Quantum Max Cut on a triangle-free graph with 12 vertices and 18 edges

On 12 qubits, hᵢⱼ = (1 − SWAPᵢⱼ)/2 projects on a singlet. Bound the top eigenvalue λ of Σ hᵢⱼ over the 18 edges 1–2, 1–4, 2–3, 2–5, 2–9, 2–12, 3–4, 4–5, 4–8, 4–12, 5–6, 6–7, 6–11, 7–8, 8–9, 9–10, 10–11, 11–12.

Bounds are rounded outwards (lower ones down, upper ones up). Percentages come from the printed bounds, and the share of λ that the matching achieves is rounded down.

Any state's score bounds λ from below. A maximum cut, {1,3,5,7,9,11,12} | {2,4,6,8,10}, misses 4–8, 11–12, and scores 16/2 as a product state. Singlets on the matching 1–4, 2–3, 5–6, 7–8, 9–10, 11–12 leave 1/4 on the other edges, and score 6 + 12/4 = 9.

From above, a star of d edges has Σh ≤ (d+1)/2, so the positive parts of 2⟨h⟩ − 1 form a fractional matching. Its dual, yᵢ + yⱼ ≥ 1 with y = 1/2 on every vertex, gives λ ≤ (18 + 6)/2 = 12.

Squares of Hermitian operators are nonnegative, and expand by h² = h and {hᵢⱼ, hᵢₖ} = (hᵢⱼ + hᵢₖ − hⱼₖ)/2. Images are under the 4 symmetries generated by (1 3) and (2 4)(5 12)(6 11)(7 10)(8 9).
  (8 − 3(h₁,₂ + h₂,₃ + h₂,₅ + h₂,₁₂) − 2h₂,₉)² = 64 − 22.5(h₁,₂ + h₂,₃ + h₂,₅ + h₂,₁₂) − 16h₂,₉ − 4.5(h₁,₃ + h₁,₅ + h₁,₁₂ + h₃,₅ + h₃,₁₂ + h₅,₁₂) − 3(h₁,₉ + h₃,₉ + h₅,₉ + h₉,₁₂), weight 14, 2 images
  (10 − 7h₅,₆ − 5h₆,₇ − 3h₆,₁₁)² = 100 − 63h₅,₆ − 50h₆,₇ − 33h₆,₁₁ − 17.5h₅,₇ − 10.5h₅,₁₁ − 7.5h₇,₁₁, weight 5, 2 images
  (4 − 2h₆,₇ − 3h₇,₈)² = 16 − 9h₆,₇ − 12h₇,₈ − 3h₆,₈, weight 7, 2 images
  (4 − h₂,₉ − 2h₈,₉ − 3h₉,₁₀)² = 16 − 4.5h₂,₉ − 8h₈,₉ − 10.5h₉,₁₀ − h₂,₈ − 1.5h₂,₁₀ − 3h₈,₁₀, weight 20, 2 images
The weighted sum is ≥ 0, with constant 2×14×64 + 2×5×100 + 2×7×16 + 2×20×16 = 3656. Dropping non-edges, each coefficient of −h should reach 315:
  1–2, 1–4, 2–3, 3–4: 14×22.5 = 315
  2–5, 4–12: 14×22.5 = 315
  2–9, 4–8: 14×16 + 20×4.5 = 314, short by 1 each
  2–12, 4–5: 14×22.5 = 315
  5–6, 11–12: 5×63 = 315
  6–7, 10–11: 5×50 + 7×9 = 313, short by 2 each
  6–11: 2×5×33 = 330
  7–8, 9–10: 7×12 + 20×10.5 = 294, short by 21 each
  8–9: 2×20×8 = 320
Since h ≤ 1, λ ≤ (3656 + 48)/315 < 11.7588.

Diagonalization certifies 10.5827 ≤ λ ≤ 10.5828. Measured from the lower end, the stars are 13% off and these squares 11%. At level k of a hierarchy, a semidefinite program finds the best sum of squares of degree-k polynomials in Paulis or swaps:
  Pauli level 1 (31 moments): λ ≤ 15.9430, 51% off
  swap level 1 (591 moments, 0.3 s): λ ≤ 10.8645, 2.7% off
  Pauli level 2 (591 moments, 0.5 s): λ ≤ 10.6983, 1.1% off
  swap level 1 plus products of two edges (2198 moments, 9 s): λ ≤ 10.5900, 0.069% off

Uncertified ⟨h⟩ at swap level 1 (in brackets, the top eigenstate), for one edge of each symmetry class: 0.63 (0.62) on 1–2, 0.58 (0.61) on 2–5, 0.42 (0.37) on 2–9, 0.53 (0.56) on 2–12, 0.63 (0.45) on 5–6, 0.66 (0.71) on 6–7, 0.57 (0.62) on 6–11, 0.74 (0.69) on 7–8, 0.65 (0.67) on 8–9.

Total spin 6 scores 0. For each lower total spin S, the top eigenvalue, and its bound from swap level 1 with ⟨hS²⟩ = S(S+1)⟨h⟩ imposed:
  S = 5, irrep [11,1], dimension 12 − 1 = 11: 3.518; bound 3.519
  S = 4, irrep [10,2], dimension 66 − 12 = 54: 6.192; bound 6.311
  S = 3, irrep [9,3], dimension 220 − 66 = 154: 8.408; bound 8.606
  S = 2, irrep [8,4], dimension 495 − 220 = 275: 9.842; bound 10.127
  S = 1, irrep [7,5], dimension 792 − 495 = 297: 10.583; bound 10.840
  S = 0, irrep [6,6], dimension 924 − 792 = 132: 10.423; bound 10.592
Only S = 0 and 1 have bounds reaching λ.

By the printed squares alone, the matching achieves 9/11.7588 ≥ 76.5% of λ.